Bounds without integrals for an oscillator with a non-polynomial term on the line

(a) A particle on the line has H = −d²/dx² + V with V = x² + 4/(1 + x²)² (ħ²/2m = 1). E₀ is its lowest energy among odd states. Enclose E₀ between the extremes of local energies.
(b) As in (a), with V = x² + 6/(1 + x²)².
(c) As in (a), with V = x² + 16/(1 + x²)².

Bounds are rounded outwards (lower ones down, upper ones up). Gaps and percentages come from the rounded numbers as printed.

(a) Writing ψ = xf(|x|) makes f a radial function in 3 dimensions, with ∇²f = f″ + 2f′/x and weight x². Below, x stands for |x|. Put y = 1/(1 + x²) ∈ (0, 1], so that y′ = −2xy², x² = 1/y − 1 and V = 1/y − 1 + 4y².

The positive function φ = exp(−∫W dx) has the local energy U = Hφ/φ = V + div W − W², where div W = W′ + 2W/x. Barta's inequality gives E₀ ≥ inf U. If φ has finite energy, its energy is an average of U, so E₀ ≤ sup U too.

With W = x(a + by), U = (1 − a²)/y + a² − 2ab + 3a − 1 + (2ab − b² + b)y + (b² + 2b + 4)y², and inf U is largest near a = 1.00 and b = −0.712. For W = x(1 − 2y/3),
  div W = 3 − 2y/3 − 4y²/3 and W² = 1/y − 7/3 + 16y/9 − 4y²/9
  U = 13/3 − 22y/9 + 28y²/9
  U − 77/20 = 29/60 − 22y/9 + 28y²/9 = (28/9)(y − 11/28)² + 1/315 ≥ 0
so E₀ ≥ 77/20 = 3.85.

The same form can make sup U small instead. For W = x(7/6 − 7y/6),
  div W = 7/2 − 7y/6 − 7y²/3 and W² = 49/(36y) − 49/12 + 49y/12 − 49y²/36
  U = −13/(36y) + 79/12 − 21y/4 + 109y²/36
  y(221/54 − U) = 13/36 − 269y/108 + 21y²/4 − 109y³/36 = (y − 1/3)²(349/108 − 109y/36) + 1/486 ≥ 0
so E₀ ≤ 221/54 < 4.093. Here W → ∞ as x → ∞, so φ decays.

So 3.850 ≤ E₀ ≤ 4.093, a gap of 12% of the height above the bottom of the well (1.97). Numerically (uncertified) E₀ ≈ 3.9659. On the same scale the lower bound misses it by 5.9%, and the upper by 6.5%.

(b) Put y = 1/(1 + x²) ∈ (0, 1], so that y′ = −2xy², x² = 1/y − 1 and V = 1/y − 1 + 6y².

With W = x(a + by), U = (1 − a²)/y + a² − 2ab + 3a − 1 + (2ab − b² + b)y + (b² + 2b + 6)y², and inf U is largest near a = 1.00 and b = −1.00. For W = x(1 − y),
  div W = 3 − y − 2y² and W² = 1/y − 3 + 3y − y²
  U = 5 − 4y + 5y²
  U − 21/5 = 4/5 − 4y + 5y² = 5(y − 2/5)² ≥ 0
so E₀ ≥ 21/5 = 4.2.

The same form can make sup U small instead. For W = x(7/6 − 5y/3),
  div W = 7/2 − 5y/3 − 10y²/3 and W² = 49/(36y) − 21/4 + 20y/3 − 25y²/9
  U = −13/(36y) + 31/4 − 25y/3 + 49y²/9
  y(55/12 − U) = 13/36 − 19y/6 + 25y²/3 − 49y³/9 = (y − 1/4)²(805/144 − 49y/9) + (1/48)(y − 3/4)² ≥ 0
so E₀ ≤ 55/12 < 4.584. Here W → ∞ as x → ∞, so φ decays.

With W = x(a + by + ky²), U = (1 − a²)/y + a² − 2ab + 3a − 1 + (2ab − 2ak − b² + b)y + (2ak + b² − 2bk + 2b − k + 6)y² + (2bk − k² + 4k)y³ + k²y⁴, and inf U is largest near a = 1.00, b = −0.765 and k = −0.786. For W = x(1 − 19y/25 − 39y²/50),
  div W = 3 − 19y/25 − 37y²/50 − 78y³/25 and W² = 1/y − 63/25 + 336y/625 + 271y²/125 − 1443y³/2500 − 1521y⁴/2500
  U = 113/25 − 811y/625 + 773y²/250 − 6357y³/2500 + 1521y⁴/2500
  U − 543/125 = (y − 1/3)²[(1 − y)(1911/1250 − 1521y/2500) + 691/16000] + (2209/80000)(y − 31/141)² ≥ 0
so E₀ ≥ 543/125 = 4.344.

So 4.344 ≤ E₀ ≤ 4.584, a gap of 12% of the height above the bottom of the well (1.93). Numerically (uncertified) E₀ ≈ 4.3630. On the same scale the lower bounds 4.200 and 4.344 miss it by 8.4% and 0.98%, and the upper by 11%.

(c) Put y = 1/(1 + x²) ∈ (0, 1], so that y′ = −2xy², x² = 1/y − 1 and V = 1/y − 1 + 16y².

With W = x(a + by²), U = (1 − a²)/y + a² + 3a − 1 − 2aby + (2ab − b + 16)y² + (4b − b²)y³ + b²y⁴, and inf U is largest near a = 0.740 and b = −4.22. For W = x(7/10 − 41y²/10),
  div W = 21/10 + 41y²/10 − 82y³/5 and W² = 49/(100y) − 49/100 − 287y/50 + 287y²/50 + 1681y³/100 − 1681y⁴/100
  U = 51/(100y) + 159/100 + 287y/50 + 359y²/25 − 3321y³/100 + 1681y⁴/100
  y(U − 137/25) = 51/100 − 389y/100 + 287y²/50 + 359y³/25 − 3321y⁴/100 + 1681y⁵/100 = (y − 1/4)²[(y − 7/8)²(369/80 + 1681y/100) + (20287/5120 − 4981y/1280)] + (1/4)(y − 2/5)² + 21/12800 + y/5120 ≥ 0
so E₀ ≥ 137/25 = 5.48.

The same form can make sup U small instead. For W = x(1 − 7y²),
  div W = 3 + 7y² − 28y³ and W² = 1/y − 1 − 14y + 14y² + 49y³ − 49y⁴
  U = 3 + 14y + 9y² − 77y³ + 49y⁴
  129/20 − U = 69/20 − 14y − 9y² + 77y³ − 49y⁴ = (y − 1/3)²[(1 − y)(14/3 + 49y) + 163/441] + (9245/441)(y − 479/1290)² ≥ 0
so E₀ ≤ 129/20 = 6.45. Here W → ∞ as x → ∞, so φ decays.

With W = x(a + by + ky²), U = (1 − a²)/y + a² − 2ab + 3a − 1 + (2ab − 2ak − b² + b)y + (2ak + b² − 2bk + 2b − k + 16)y² + (2bk − k² + 4k)y³ + k²y⁴, and inf U is largest near a = 1.00, b = −1.43 and k = −2.63. For W = x(1 − 143y/100 − 131y²/50),
  div W = 3 − 143y/100 − 6y²/25 − 262y³/25 and W² = 1/y − 193/50 − 3351y/10000 + 106883y²/10000 − 393y³/625 − 17161y⁴/2500
  U = 293/50 − 10949y/10000 + 50717y²/10000 − 6157y³/625 + 17161y⁴/2500
  U − 231/40 = (y − 1/2)²[(17161/2500)(y − 57/262)² + 3/310] + (10609/310000)(y − 41/206)² ≥ 0
so E₀ ≥ 231/40 = 5.775.

The same form can make sup U small instead. For W = x(1 − 4y/3 − 37y²/12),
  div W = 3 − 4y/3 + 5y²/12 − 37y³/3 and W² = 1/y − 11/3 − 31y/18 + 227y²/18 + 185y³/144 − 1369y⁴/144
  U = 17/3 + 7y/18 + 137y²/36 − 1961y³/144 + 1369y⁴/144
  1459/250 − U = (y − 3/10)²[(1 − y)(1147/720 + 1369y/144) + 1823/29700] + (68413/475200)(y − 81/215)² ≥ 0
so E₀ ≤ 1459/250 = 5.836. Here W → ∞ as x → ∞, so φ decays.

So 5.775 ≤ E₀ ≤ 5.836, a gap of 3.0% of the height above the bottom of the well (2.02). Numerically (uncertified) E₀ ≈ 5.7828. On the same scale the lower bounds 5.480 and 5.775 miss it by 15% and 0.39%, and the upper bounds 6.450 and 5.836 by 33% and 2.6%.